Diffusion coefficient of a generalized exclusion process with up to 3 particles a site

Each site of an infinite chain holds 0 to 3 particles. Strings of adjacent sites change at these rates:
10 ⇌ 01: 4 both ways
11 ⇌ 02: 4 forward, 2 back
12 ⇌ 03: 1/2 forward, 1 back
20 ⇌ 11: 2 forward, 4 back
21 ⇌ 12: 1 both ways
22 ⇌ 13: 3/4 forward, 3 back
30 ⇌ 21: 1 forward, 1/2 back
31 ⇌ 22: 3 forward, 3/4 back
32 ⇌ 23: 1 both ways
In equilibrium the sites are independent, and 0, 1, 2, 3 have probabilities 1/5, 1/5, 2/5, 1/5. Particles are conserved, so there is no gap: if nothing else is conserved, hydrodynamics predicts that a wave of small wave number k relaxes at the rate Dk². Bound the Green–Kubo coefficient D.

Bounds are rounded outwards (lower ones down, upper ones up). Percentages come from the printed bounds, and the one after “at least” is rounded down.

The density is 8/5, and the particle number's variance per site is χ = 26/25. By the Varadhan–Spohn formula, Dχ is the infimum of ΣPc(d + δG)². The sum is over the forward moves, of probability P, rate c and particle displacement d, and δG is the change in any weighted count G of local patterns. G = 0 gives Dχ ≤ (1/25)(4) + (1/25)(4) + (2/25)(1/2) + (2/25)(2) + (2/25) + (4/25)(3/4) + (1/25) + (1/25)(3) + (2/25) = 24/25, so D ≤ 12/13.

Upper bounds. Let N count a pattern, with * for any site. Scaling one count optimally removes b²/A, where b = ΣPc·d·δG and A = ΣPc·δG². For G = N(13) − N(31), the flux Pc splits by (d, δG) as (1, −2): 4/625, (1, −1): 78/625, (1, 0): 346/625, (1, 1): 168/625, (1, 2): 4/625. The distinct gains from a pattern of up to 2 sites that contains no 0, alone or less its mirror image:
G | b | A | D ≤
N(12) | 2/125 | 254/625 | 0.9225
N(13) | 9/125 | 199/625 | 0.9075
N(23) | 1/125 | 121/625 | 0.9228
N(12) − N(21) | 4/125 | 408/625 | 0.9216
N(13) − N(31) | 18/125 | 278/625 | 0.8783
N(23) − N(32) | 2/125 | 234/625 | 0.9225
Together, N(13) − N(31), N(23) − N(32) and N(12) − N(21) have A = [[278,−168,−166], [−168,234,150], [−166,150,408]]/625 and b = (18/125, 2/125, 4/125). The weights −A⁻¹b = (−0.681, −0.422, −0.171) remove b·A⁻¹b, and give D ≤ 0.8171.

Lower bounds. Take other reversible rates a, of either sign, on the same moves, such that forward minus backward rates in a window equal h(window less its last site) − h(window less its first). Then ΣPa·δG = 0 for every G, and Cauchy–Schwarz gives Dχ ≥ (ΣPad)²/Σ(Pa²/c).
With each rule padded to 2 sites, take a = 8 for 10→01, 22 for 11→02, 8 for 12→03, 11 for 20→11, 11 for 21→12, 2 for 22→13, 16 for 30→21, 8 for 31→22, 5 for 32→23. Then h = 8[1] + 11[2] + 16[3], where brackets test a pattern. So Dχ ≥ (132/25)²/(3314/75), and D ≥ 0.6066.

Optimizing over all patterns, or all such rates, within a window:
sites | independent choices of a | D ≥ | D ≤ | seconds
2 | 3 | 0.6066 | 0.8171 | <0.01
3 | 3 | 0.6066 | 0.8048 | 0.04
4 | 24 | 0.7813 | 0.8030 | 0.8
5 | 78 | 0.7875 | – | 1

So 0.7875 ≤ D ≤ 0.8030, a width of 1.9% of the upper bound. The uncorrelated estimate G = 0 is too high by at least 14%. With the same rates at other densities (a on 4 sites, G on 3):
density | bound from G = 0 | D ≥ | D ≤
120/829 | 2.437 | 2.406 | 2.413
24/43 | 1.454 | 1.343 | 1.367
120/49 | 0.9848 | 0.9351 | 0.9402
2520/901 | 1.053 | 1.044 | 1.046